Four-photon Rabi model with a Kerr term: fifth level of a sector

A doublet (σz = ±1, σ₊ = σ₋† = |↑⟩⟨↓|) couples to an untruncated oscillator a. In units of a's quantum,
H = a†a + σz + 0.2a†²a² + 0.08(a⁴ + a†⁴)(σ₊ + σ₋).
Enclose the fifth-lowest eigenvalue E among the states that H connects to |0,↓⟩ (no quanta).

Bounds are rounded outwards (lower ones down, upper ones up). Gaps come from the printed numbers.

a⁴σ₊ annihilates |0,↓⟩, and a†⁴σ₊ and a†⁴σ₋ alternately generate |0,↓⟩, |4,↑⟩, |8,↓⟩, |12,↑⟩, |16,↓⟩, …. In this chain d(n) = ⟨n|H|n⟩ and β(n) = ⟨n−1|H|n⟩², counting sites from 0.
|8j,↓⟩: d(2j) = 8j − 1 + 0.2(8j)(8j−1) = 12.8j² + 6.4j − 1, β(2j) = 0.0064(8j)(8j−1)(8j−2)(8j−3).
|8j+4,↑⟩: d(2j+1) = (8j+4) + 1 + 0.2(8j+4)(8j+3) = 12.8j² + 19.2j + 7.4, β(2j+1) = 0.0064(8j+4)(8j+3)(8j+2)(8j+1).
Thus d = −1, 7.4, 18.2, 39.4, 63, 97, 133.4, 180.2, … and β = 0, 0.1536, 10.752, 76.032, 279.552, 744.192, 1632.1536, 3144.96, ….

For any weight q > 0, a link can lower the energy by at most qψ(n)² + (β/q)ψ(n−1)², by a completed square. So H ≥ diag R, with R(n) = d(n) − q(n) − β(n+1)/q(n+1) and q(0) = 0. For the tail, q(2j) = 0.1(8j)(8j−1) and q(2j+1) = 0.1(8j+4)(8j+3) give
R(2j) = 12.8j² + 6.4j − 1 − 0.1(8j)(8j−1) − 0.064(8j+2)(8j+1) = 2.304j² + 5.664j − 1.128,
R(2j+1) = 12.8j² + 19.2j + 7.4 − 0.1(8j+4)(8j+3) − 0.064(8j+6)(8j+5) = 2.304j² + 7.968j + 4.28.
Beyond site 16, R(n) ≥ R(17) = 215.48 ≥ x = 49.174, so there the pivots of H − x, eliminated inwards by p(n) = d(n) − x − β(n+1)/p(n+1), are at least q(n). From q(17) = 455.6, rounding down:
p(16): 820.226 − 125089.536/455.6 → 545.666
p(15): 719.826 − 97593.7536/545.666 → 540.973
p(14): 621.826 − 74900.736/540.973 → 483.37
p(13): 534.226 − 56415.744/483.37 → 417.512
p(12): 449.026 − 41583.36/417.512 → 349.428
p(11): 374.226 − 29887.488/349.428 → 288.693
p(10): 301.826 − 20851.3536/288.693 → 229.599
p(9): 239.826 − 14037.504/229.599 → 178.686
p(8): 180.226 − 9047.808/178.686 → 129.59
p(7): 131.026 − 5523.456/129.59 → 88.403
p(6): 84.226 − 3144.96/88.403 → 48.65
p(5): 47.826 − 1632.1536/48.65 → 14.277
p(4): 13.826 − 744.192/14.277 → −38.3
p(3): −9.774 + 279.552/38.3 → −2.475
p(2): −30.974 + 76.032/2.475 → −0.254
p(1): −41.774 + 10.752/0.254 → 0.556
p(0): −50.174 − 0.1536/0.556 → −50.451
With four negative pivots, Sylvester's law of inertia allows at most four levels below x, so E ≥ 49.174.

Cutting the chain after site 16 can only raise each level (Ritz). At x = 49.176, rounding up:
p(16): 820.224 → 820.224
p(15): 719.824 − 97593.7536/820.224 → 600.84
p(14): 621.824 − 74900.736/600.84 → 497.164
p(13): 534.224 − 56415.744/497.164 → 420.749
p(12): 449.024 − 41583.36/420.749 → 350.193
p(11): 374.224 − 29887.488/350.193 → 288.879
p(10): 301.824 − 20851.3536/288.879 → 229.644
p(9): 239.824 − 14037.504/229.644 → 178.697
p(8): 180.224 − 9047.808/178.697 → 129.592
p(7): 131.024 − 5523.456/129.592 → 88.403
p(6): 84.224 − 3144.96/88.403 → 48.649
p(5): 47.824 − 1632.1536/48.649 → 14.275
p(4): 13.824 − 744.192/14.275 → −38.308
p(3): −9.776 + 279.552/38.308 → −2.478
p(2): −30.976 + 76.032/2.478 → −0.293
p(1): −41.776 + 10.752/0.293 → −5.079
p(0): −50.176 + 0.1536/5.079 → −50.145
Five are negative, so E < 49.176.

Likewise, with more digits and enough sites to converge, for levels 1 to 6:
level | uncoupled | lower | upper
1 | −1 | −1.0198 | −1.0197
2 | 7.4 | 6.2469 | 6.2470
3 | 18.2 | 15.0495 | 15.0496
4 | 39.4 | 29.7805 | 29.7806
5 | 63 | 49.1744 | 49.1745
6 | 97 | 71.8209 | 71.8210
Levels 1 and 2 stay at least 7.26 apart.

Levels 4 to 6 have the mean spacing D ≈ 21.0. Each row is a separate certificate, whose pivots keep more digits than the worked ones.
last site kept | lower (pivots) | upper (chain cut there) | gap/D | time
4 | 29.4 (tail) | 72.0 | 2.0 | 7 ms
6 | 47.89 | 53.64 | 0.27 | 7 ms
9 | 48.91 | 49.44 | 0.025 | 7 ms
13 | 49.1721 | 49.1766 | 2.1e-4 | 6 ms
17 | 49.174401 | 49.174423 | 1.0e-6 | 5 ms
21 | 49.174412166 | 49.174412252 | 4.1e-9 | 8 ms
(tail): set by the least R further out.

The uncertified eigenvector's largest weights are 37% on |12,↑⟩, 26% on |20,↑⟩ and 18% on |24,↓⟩, with ⟨a†a⟩ ≈ 18.1 and ⟨σz⟩ ≈ 0.399.